The saturation field of a Heisenberg magnet on the infinite honeycomb lattice

Site i has spin sᵢ and spin vector Sᵢ (ħ = 1), for which its name also stands. Letters name the sites of a cell, subscripts give the cell's coordinates, and H is the sum of h over all translations. When −BΣᵢ Sᵢᶻ is added, the fully polarized state is a ground state exactly when B ≥ B*. Enclose B* for
  (a) h = a₀₀·b₀₀ + a₁₀·b₀₀ + a₀₁·b₀₀, with all spins 1/2
  (b) h = a₀₀·b₀₀ + 2a₁₀·b₀₀ + 2a₀₁·b₀₀, with all spins 1/2
  (c) h = 2a₀₀·b₀₀ + a₁₀·b₀₀ + a₀₁·b₀₀, with all spins 1/2
  (d) h = 2a₀₀·b₀₀ + a₁₀·b₀₀ + a₀₁·b₀₀, with all spins 1

(a) Put nᵢ = sᵢ − Sᵢᶻ ≥ 0 and let J be the couplings. Counted from the polarized state, the energy is Σ Jnᵢnⱼ + Σ (B − Σⱼ Jsⱼ)nᵢ plus the transverse exchange. With |A|² = A†A, that exchange is the cross part of W/2, where
  W = |a₀₀⁺ + b₀₀⁺|² + |b₀₀⁺ + a₁₀⁺|² + |b₀₀⁺ + a₀₁⁺|² + translates.
The rest of W is Σ κᵢSᵢ⁻Sᵢ⁺, and Sᵢ⁻Sᵢ⁺ = nᵢ(2sᵢ + 1 − nᵢ) ≤ 2sᵢnᵢ. Both W and Σ Jnᵢnⱼ are nonnegative and can be dropped. So no number of flips lowers the energy once B ≥ Σⱼ Jsⱼ + κᵢsᵢ at every site:
site | Σⱼ Jsⱼ | κᵢ | field
a | 3/2 | 1 + 1 + 1 = 3 | 3
b | 3/2 | 1 + 1 + 1 = 3 | 3
So B* ≤ 3.

One magnon, made by Σ uᵢSᵢ⁻, lowers the energy if B < Σ Jsᵢsⱼ(uᵢ − uⱼ)²/Σ sᵢuᵢ². With u = (1, −1) in every cell,
  B* ≥ [(3/4)·2²]/[1²] = 3. The bounds meet, so B* = 3.

(b) Now
  W = |a₀₀⁺ + b₀₀⁺|² + 2|b₀₀⁺ + a₁₀⁺|² + 2|b₀₀⁺ + a₀₁⁺|² + translates.
It is enough that B reach these fields:
site | Σⱼ Jsⱼ | κᵢ | field
a | 5/2 | 1 + 2 + 2 = 5 | 5
b | 5/2 | 1 + 2 + 2 = 5 | 5
So B* ≤ 5.

With u = (1, −1) in every cell,
  B* ≥ [(5/4)·2²]/[1²] = 5. The bounds meet, so B* = 5.

(c) Now
  W = 2|a₀₀⁺ + b₀₀⁺|² + |b₀₀⁺ + a₁₀⁺|² + |b₀₀⁺ + a₀₁⁺|² + translates.
It is enough that B reach these fields:
site | Σⱼ Jsⱼ | κᵢ | field
a | 2 | 2 + 1 + 1 = 4 | 4
b | 2 | 2 + 1 + 1 = 4 | 4
So B* ≤ 4.

With u = (1, −1) in every cell,
  B* ≥ [2²]/[1²] = 4. The bounds meet, so B* = 4.

(d) Now
  W = 2|a₀₀⁺ + b₀₀⁺|² + |b₀₀⁺ + a₁₀⁺|² + |b₀₀⁺ + a₀₁⁺|² + translates.
It is enough that B reach these fields:
site | Σⱼ Jsⱼ | κᵢ | field
a | 4 | 2 + 1 + 1 = 4 | 8
b | 4 | 2 + 1 + 1 = 4 | 8
So B* ≤ 8.

With u = (1, −1) in every cell,
  B* ≥ [4·2²]/[2·1²] = 8. The bounds meet, so B* = 8.